Quantum Max Cut on a bipartite graph with 6 vertices and 6 edges

On 6 qubits, hᵢⱼ = (1 − SWAPᵢⱼ)/2 projects on a singlet. Bound the top eigenvalue λ of Σ hᵢⱼ over the 6 edges 1–2, 2–3, 3–4, 3–6, 4–5, 5–6.

Bounds are rounded outwards (lower ones down, upper ones up). Percentages come from the printed bounds, and the share of λ that the matching achieves is rounded down.

Any state's score bounds λ from below. A maximum cut, {1,3,5} | {2,4,6}, takes every edge, and scores 6/2 as a product state. Singlets on the matching 1–2, 3–6, 4–5 leave 1/4 on the other edges, and score 3 + 3/4 = 3.75.

From above, a star of d edges has Σh ≤ (d+1)/2, so the positive parts of 2⟨h⟩ − 1 form a fractional matching. Its dual, yᵢ + yⱼ ≥ 1 with y = 1 on {1,3,5} (0 elsewhere), gives λ ≤ (6 + 3)/2 = 4.5.

Squares of Hermitian operators are nonnegative, and expand by h² = h and {hᵢⱼ, hᵢₖ} = (hᵢⱼ + hᵢₖ − hⱼₖ)/2.
  (5 − 4h₁₂ − 2h₂₃)² = 25 − 20h₁₂ − 12h₂₃ − 4h₁₃, weight 3
  (5 − h₂₃ − 3(h₃₄ + h₃₆))² = 25 − 6h₂₃ − 15(h₃₄ + h₃₆) − 1.5(h₂₄ + h₂₆) − 4.5h₄₆, weight 4
  (3 − 2(h₄₅ + h₅₆))² = 9 − 6(h₄₅ + h₅₆) − 2h₄₆, weight 10
The weighted sum is ≥ 0, with constant 3×25 + 4×25 + 10×9 = 265. Dropping non-edges, each coefficient of −h should reach 60:
  1–2: 3×20 = 60
  2–3: 3×12 + 4×6 = 60
  3–4, 3–6: 4×15 = 60
  4–5, 5–6: 10×6 = 60
So λ ≤ 265/60 < 4.4167.

Diagonalization certifies 4.35078 ≤ λ ≤ 4.35079. Measured from the lower end, the stars are 3.4% off and these squares 1.5%. At level k of a hierarchy, a semidefinite program finds the best sum of squares of degree-k polynomials in Paulis or swaps:
  Pauli level 1 (11 moments): λ ≤ 6.0001, 38% off
  swap level 1 (38 moments): λ ≤ 4.35079, <0.001% off
  Pauli level 2 (38 moments): λ ≤ 4.35079, <0.001% off
  swap level 2 (47 moments, 0.1 s): λ ≤ 4.35079, <0.001% off

Total spin 3 scores 0. For each lower total spin S, the top eigenvalue, and its bound from swap level 1 with ⟨hS²⟩ = S(S+1)⟨h⟩ imposed:
  S = 2, irrep [5,1], dimension 6 − 1 = 5: x/2 ≈ 2.281, where x² − 5x + 2 = 0; bound 2.281
  S = 1, irrep [4,2], dimension 15 − 6 = 9: 3.626; bound 3.660
  S = 0, irrep [3,3], dimension 20 − 15 = 5: x/2 ≈ 4.351, where x² − 11x + 20 = 0; bound 4.351
Only S = 0 has a bound reaching λ.

By the printed squares alone, the matching achieves 3.75/4.4167 ≥ 84.9% of λ.